Counting the levels of a sum of two powers

In the continuum in three dimensions, H = −∇² + V(r) (ħ = 1, mass ½), with V(r) = r^(3/2) − 15/√r. For E = 2, −1 and −5, limit the number N(ℓ) of levels below E with angular momentum ℓ, and the total Σ(2ℓ + 1)N(ℓ).

Limits and their constants are rounded outwards to the digits shown (lower ones down, upper ones up), before being turned into whole counts. The tables' limits and the percentages come from the printed numbers.

In t = ln r, N(ℓ) counts the levels of −d²/dt² − q below −λ², where λ = ℓ + ½ and q = r²(E − V). At E = 2, q = 15r^(3/2) + 2r² − r^(7/2), which peaks at r ≈ 2.9 and vanishes at 4.38. As q ≤ 49.37 ≤ 7.5², only ℓ ≤ 6 can count (Hardy). Each nodal interval needs its own share of ∫q₊^p dt, where q₊ = max(q, 0) (Bargmann for p = 1, otherwise Glaser–Martin–Grosse–Thirring):
∫q₊ dt ≈ 60.606, times 1/2, gives N ≤ 30.31/λ
∫q₊² dt ≈ 1977.0, times 3/16, gives N ≤ 370.7/λ³
∫q₊⁴ dt ≈ 3288200, times 945/8192, gives N ≤ 379400/λ⁷
∫√q₊ dt ≈ 13.745, times 2/π, gives N ≤ 8.76, as V is monotonic (Calogero–Cohn)
Solvable wells in t, with y ∝ r^b, give both limits. Morse's c + A(2y − y²) has ⌈(√A − √(λ² − c))/|b| − ½⌉ levels. A negative count means none. Interval arithmetic proves:
(a) Aimed at ℓ = 0, y = (r/2.9)² allows q ≥ 49(2y − y²), so N ≥ ⌈3.000 − λ/2⌉.
(b) Aimed at ℓ = 0, y = (r/2.9)^(3/2) allows q ≤ 50(2y − y²), so N ≤ ⌈4.215 − 2λ/3⌉.
The table has the three integral limits that depend on λ, which are to be rounded down, and the lettered ones, which are to be rounded up. Then come the range that all the limits prove, Calogero and Cohn's included, and the true N from a validated node count.
ℓ | p=1 | p=2 | p=4 | (a) | (b) | proved | N
0 | 60.7 | 2970 | 48600000 | 2.75 | 3.89 | 3–4 | 4
1 | 20.3 | 110 | 22300 | 2.25 | 3.22 | 3–4 | 3
2 | 12.2 | 23.8 | 622 | 1.75 | 2.55 | 2–3 | 3
3 | 8.66 | 8.65 | 58.97 | 1.25 | 1.89 | 2 | 2
4 | 6.74 | 4.07 | 10.2 | 0.75 | 1.22 | 1–2 | 2
5 | 5.52 | 2.23 | 2.50 | 0.25 | 0.55 | 1 | 1
6 | 4.67 | 1.35 | 0.78 | −0.25 | −0.11 | 0 | 0
The total, 71, is bracketed by 3 + 9 + 10 + 14 + 9 + 11 = 56 and 4 + 12 + 15 + 14 + 18 + 11 = 74. For ℓ ≤ 6, Bargmann alone allows 397, and all the integrals 186. Numerically, as λ rises from ½, N drops at λ ≈ 1.35, 2.94, 4.56 and 6.20. These have Σλ ≈ 15.05 and Σλ³ ≈ 361.0, which are 50% and 97% of their Lieb–Thirring limits, 30.31 and 370.7.

At E = −1, q = 15r^(3/2) − r² − r^(7/2), which peaks at r ≈ 2.4 and vanishes at 3.62. As q ≤ 28.63 ≤ 5.5², only ℓ ≤ 4 can count. The integrals are about 36.535, 691.12, 386190 and 10.852, so N ≤ 18.27/λ, 129.6/λ³, 44550/λ⁷ and 6.91.
(a) Aimed at ℓ = 0, y = (r/2.4)² allows q ≥ 28(2y − y²), so N ≥ ⌈2.145 − λ/2⌉.
(b) Aimed at ℓ = 0, y = (r/2.4)^(3/2) allows q ≤ 29(2y − y²), so N ≤ ⌈3.091 − 2λ/3⌉.
ℓ | p=1 | p=2 | p=4 | (a) | (b) | proved | N
0 | 36.6 | 1040 | 5710000 | 1.89 | 2.76 | 2–3 | 3
1 | 12.2 | 38.4 | 2610 | 1.39 | 2.10 | 2–3 | 2
2 | 7.31 | 8.30 | 72.991 | 0.89 | 1.43 | 1–2 | 2
3 | 5.22 | 3.03 | 6.93 | 0.39 | 0.76 | 1 | 1
4 | 4.06 | 1.43 | 1.20 | −0.11 | 0.10 | 0–1 | 1
The total, 35, is bracketed by 2 + 6 + 5 + 7 = 20 and 3 + 9 + 10 + 7 + 9 = 38.

At E = −5, q = 15r^(3/2) − 5r² − r^(7/2), which peaks at r ≈ 1.7 and vanishes at 2.63. As q ≤ 12.41 ≤ 4.5², only ℓ ≤ 3 can count. The integrals are about 16.9302, 139.41, 14665 and 7.5711, so N ≤ 8.466/λ, 26.14/λ³, 1692/λ⁷ and 4.82.
(a) Aimed at ℓ = 0, y = (r/1.7)² allows q ≥ 12(2y − y²), so N ≥ ⌈1.232 − λ/2⌉.
(b) Aimed at ℓ = 0, y = (r/1.7)^(3/2) allows q ≤ 0.04 + 14(2y − y²), so N ≤ ⌈1.995 − 2√(λ² − 0.04)/3⌉.
ℓ | p=1 | p=2 | p=4 | (a) | (b) | proved | N
0 | 16.94 | 210 | 217000 | 0.98 | 1.69 | 1–2 | 2
1 | 5.65 | 7.75 | 99.1 | 0.48 | 1.01 | 1–2 | 1
2 | 3.39 | 1.68 | 2.78 | −0.02 | 0.34 | 0–1 | 1
3 | 2.42 | 0.61 | 0.27 | −0.52 | −0.33 | 0 | 0
The total, 10, is bracketed by 1 + 3 = 4 and 2 + 6 + 5 = 13.